Electron capture from He⁺ (n = 2) into Sc²⁰⁺ (n = 14)

An electron in ℝ³ has H = −½Δ − 21/r_A − 2/r_B in atomic units, with A and B fixed R apart. In ξ = (r_A+r_B)/R and η = (r_B−r_A)/R, the level 14rπ of ScHe²²⁺ has axial angular momentum m = 1, no node in ξ and 12 nodes in η, and 15tπ has one more in η (the names are those of the united atom). How close do their energies E come for 25 ≤ R ≤ 35?

Bounds are rounded outwards (lower ones down, upper ones up). Percentages and the tables' bounds on the gap come from the printed numbers.

A's n = 14 parabolic state with n₁ = 0, n₂ = 12 has E ≈ −9/8 − 2/R − 24/R² − 892/(3R³), and B's n = 2 state with n₂ = 0 has E ≈ −1/2 − 21/R + 63/(2R³). To order 1/R these uncertified curves meet at 19/(5/8) = 30.4, and with all their terms at 28.4. Their combinations have 12 + 0 = 12 or 13 nodes in η.

With E = −2p²/R², 2r_Ar_B(H−E) is the sum of X = −∂(ξ²−1)∂ + 1/(ξ²−1) + p²(ξ²−1) − 23Rξ on ξ > 1 and Y = −∂(1−η²)∂ + 1/(1−η²) + p²(1−η²) − 19Rη on |η| < 1. Both levels use X's lowest eigenvalue α, with Y's 13th or 14th β. Those never coincide, so 14rπ and 15tπ can't cross. As α + β grows with p and vanishes at a level, the level is above a trial energy exactly when α + β > 0 there. On Laguerre and Legendre series, X and Y are diagonal plus a sum of squares. Dropping the squares beyond a cut gives exact floors under α and β, and zeroing the coefficients beyond it gives ceilings.
At R = 27.96 and p = 22.135, 14rπ has α ≤ −586.86 and β ≤ 586.77, so α + β ≤ −0.09, and 15tπ has α ≥ −586.87 and β ≥ 586.99, so α + β ≥ 0.12. In Y, 490.0(1−η²) − 531.2η crests at η = −0.54 with the value 634.0, 47.2 above 14rπ's β ≈ 586.8, so the electron has to tunnel from B to A.

At 27.96, cuts at N Laguerre and L Legendre terms give:
N | L | 14rπ | 15tπ | apart by at least | time
3 | 27 | [−2.71, −1.25] | [−2.19, −1.13] | overlap | 30 ms
3 | 30 | [−1.66, −1.25] | [−1.43, −1.20] | overlap | 30 ms
3 | 33 | [−1.290, −1.253] | [−1.278, −1.242] | overlap | 30 ms
4 | 36 | [−1.2561, −1.2537] | [−1.2535, −1.2524] | 0.0002 | 30 ms
4 | 39 | [−1.25413, −1.25396] | [−1.25298, −1.25281] | 0.00098 | 40 ms
5 | 42 | [−1.25398, −1.25397] | [−1.25283, −1.25282] | 0.00114 | 40 ms

From 25 to 35 the two trade places. The last column has each one's probability (uncertified) of being on B's side of the crest in Y's potential.
R | 14rπ | 15tπ | gap ≤ | on B
25 | [−1.345, −1.344] | [−1.286, −1.285] | 0.060 | 0.99, 0.02
27.8 | [−1.2579, −1.2578] | [−1.2547, −1.2546] | 0.0033 | 0.96, 0.04
27.9 | [−1.2553, −1.2552] | [−1.2537, −1.2536] | 0.0017 | 0.83, 0.17
27.96 | [−1.253973, −1.253972] | [−1.252824, −1.252823] | 0.00115 | 0.47, 0.53
28 | [−1.2534, −1.2533] | [−1.2520, −1.2519] | 0.0015 | 0.21, 0.79
28.1 | [−1.2524, −1.2523] | [−1.2495, −1.2494] | 0.0030 | 0.03, 0.97
35 | [−1.22, −1.21] | [−1.11, −1.10] | 0.12 | <0.01, >0.99

A table says nothing between its rows, but the product RE falls as R grows, by the virial theorem. So on a stretch [x, y] the gap is at least (y × 15tπ's floor at y − x × 14rπ's ceiling at x)/y. For instance,
on [32.2, 35], (32.2×1.22 − 35×1.11)/35 ≥ 0.0124;
on [30.5, 32.2], (30.5×1.234 − 32.2×1.154)/32.2 ≥ 0.0148;
on [29.5, 30.5], (29.5×1.241 − 30.5×1.191)/30.5 ≥ 0.00931;
on [27.969, 27.983], (27.969×1.25381 − 27.983×1.25237)/27.983 ≥ 0.000812;
on [27.956, 27.969], (27.956×1.25404 − 27.969×1.25266)/27.969 ≥ 0.000797;
on [27.943, 27.956], (27.943×1.25429 − 27.956×1.2529)/27.956 ≥ 0.000806;
on [25.86, 26.8], (25.86×1.315 − 26.8×1.265)/26.8 ≥ 0.00387;
on [25, 25.86], (25×1.344 − 25.86×1.275)/25.86 ≥ 0.0243.
25 stretches prove a gap of at least 0.000700, 41 stretches (2.4 s) prove 0.00105, and 77 stretches (4.7 s) prove 0.00113. So the least gap is in [0.00113, 0.00115], which fixes it to 1.8%; its top end is 0.23% of He⁺'s n = 2 binding energy.

The slopes of the two series differ by 19/R² − 48/R³ − 987/R⁴ = 0.0204 at R = 28.0. With that, Landau–Zener theory (no bound) gives even odds of capture in one passage at the radial speed π(0.00115)²/(2 ln 2 × 0.0204) = 0.00015.